The ground-state spin of Mn₉ as a triangle of triangles

Sites 1, 3, 4, 6, 7, 9 are Mn²⁺ (s = 5/2); sites 2, 5, 8 are Mn³⁺ (s = 2). H = Σ J Sᵢ·Sⱼ over 12 bonds (model values, cm⁻¹):
J = 10 on 1–2, 2–3, 4–5, 5–6, 7–8, 8–9
J = 3 on 1–3, 4–6, 7–9
J = 1 on 1–9, 3–4, 6–7
Without diagonalizing, which total spin from 0 to 21 has the least energy E(S)? M is the total Sᶻ.

Bounds are rounded outwards (lower ones down, upper ones up). Differences and the percentage come from the printed bounds.

Lieb–Mattis fails on the loop 1–2–3–1, with its 3 antiferromagnetic bonds. A best collinear state turns 2, 4, 6, 8 down and frustrates 1–3, 1–9, 4–6, 7–9, for an energy −375 + 2×62.5 = −250 and |M| = 3.

S(A) sums the spins on the sites A, and a ⊗ b → c gives the sizes of two spins and of their sum. In a coupled state Sᵢ acts as gᵢS(A) (projection theorem), with g = 1 at first. Joining A to B adds the energy K times the product S(A)·S(B), where K = Σ J gᵢgⱼ over the bonds between them:
  Align S(1,3) to 5: g = 1/2, inner bonds 3×6.25 = 18.75.
  Align S(4,6) to 5: g = 1/2, inner bonds 3×6.25 = 18.75.
  Align S(7,9) to 5: g = 1/2, inner bonds 3×6.25 = 18.75.
  S(4,6) with S₅, 5 ⊗ 2 → 3: product (12 − 30 − 6)/2 = −12, K = 2×10×(1/2) = 10, energy −120; g scales by (30 − 12)/12 = 3/2 and −1/2.
  S(1,3) with S₂, 5 ⊗ 2 → 3: product (12 − 30 − 6)/2 = −12, K = 2×10×(1/2) = 10, energy −120; g scales by (30 − 12)/12 = 3/2 and −1/2.
  S(1,2,3) with S(4,5,6), 3 ⊗ 3 → 3: product (12 − 12 − 12)/2 = −6, K = 1×(3/4)×(3/4) = 0.5625, energy −3.375; g scales by 1/2 and 1/2.
  S(1…6) with S₈, 3 ⊗ 2 → 5: product (30 − 12 − 6)/2 = 6, K = 0, energy 0; g scales by (12 + 6)/30 = 3/5 and 2/5.
  S(1…6,8) with S(7,9), 5 ⊗ 5 → 0: product (0 − 30 − 30)/2 = −30, K = 2×1×(9/40)×(1/2) + 2×10×(2/5)×(1/2) = 4.225, energy −126.75.
So min E ≤ 3×18.75 − 2×120 − 3.375 − 126.75 = −313.875, with S = 0. A matrix-product state certifies E(0) ≤ −319.45. Any sector with a lower bound above that is out.

Split H − 17M into solvable pieces, whose minima add up to a lower bound. M′ is a piece's own M:
  (8/3) S₁·S₂ − 4M′ is least at 5/2 ⊗ 2 → 1/2: (8/3)×(−7) − 4×(1/2) = −62/3; likewise S₂·S₃, S₄·S₅, S₅·S₆, S₇·S₈ and S₈·S₉
  S₁·S₉ − 4M′ is least at 5/2 ⊗ 5/2 → 3: −11/4 − 4×3 = −59/4; likewise S₃·S₄ and S₆·S₇
  (13/3) S₂·S(1,3) is least at 2 ⊗ 5 → 3: (13/3)×(−12) = −52; likewise S₅·S(4,6) and S₈·S(7,9)
  (3/2) S(1,2,3)² − 9M′ is least at spin 2: (3/2)×6 − 9×2 = −9; likewise S(4,5,6)² and S(7,8,9)²
Bonds in several pieces get their full J: 13/3 + 3 + 8/3 = 10 on 1–2 (and bonds equivalent by symmetry). The pieces' fields total 9 + 2×4 = 17 on every site. Subtract the squares' s(s+1) terms, 423/4. The sum is −6×62/3 − 3×59/4 − 3×52 − 3×9 − 423/4 = −457, so at M = S, E(S) ≥ −457 + 17S. That reaches −319.45 at S ≈ 8.09, and excludes S ≥ 9.

A moment bound minimizes ⟨H⟩ requiring only ⟨O†O⟩ ≥ 0 for spin polynomials O of a given degree (at degree 3, scalars and vectors on connected sites), and that S² acts as S(S+1) in the moments used. Optimality adds two facts about a sector's lowest state: ⟨[H, Sᵢ·Sⱼ×Sₖ]⟩ = 0, and ⟨[O, [H, O]]⟩ ≥ 0 for O = Σ c Sᵢ·Sⱼ. Certified bounds on E(S) (costs are for S = 0), with a dash where one wasn't run:
S | multiplets | degree 1 (8 moments, <0.1 s) ≥ | degree 2 (132, <0.1 s) ≥ | + optimality (132, 0.3 s) ≥ | + degree 3 (446, 0.6 s) ≥ | trial ≤
0 | 9225 | −374.59 | −320.73 | −320.26 | −319.52 | −319.45
1 | 26,655 | −373.81 | −320.21 | −319.83 | −318.86 | −318.52
2 | 41,200 | −372.26 | −318.89 | – | – | –
3 | 51,485 | −369.92 | −316.83 | – | – | –
4 | 56,835 | −366.78 | −314.04 | – | – | –
5 | 57,325 | −362.82 | −310.53 | – | – | –
6 | 53,675 | −358.01 | −306.30 | – | – | –
7 | 47,040 | −352.31 | −301.35 | – | – | –
8 | 38,751 | −345.65 | −295.67 | – | – | –
The spins not listed are already excluded.

Degree 1 removes none; degree 2 removes S = 2 to 8; optimality removes none; degree 3 removes S = 1. E(0) is enclosed to 0.07 cm⁻¹ (0.022% of 319.45). So the ground state has S = 0, and not the collinear 3. The lowest level of another spin lies between −318.89 + 319.45 = 0.56 and −318.52 + 319.52 = 1 cm⁻¹ higher.

Uncertified, symmetrized ⟨Sᵢ·Sⱼ⟩ at S = 0 in the last relaxation (trial state in brackets), for one bond of each symmetry class: −5.80 (−5.81) on 1–2, 5.29 (5.30) on 1–3, −6.28 (−6.26) on 1–9.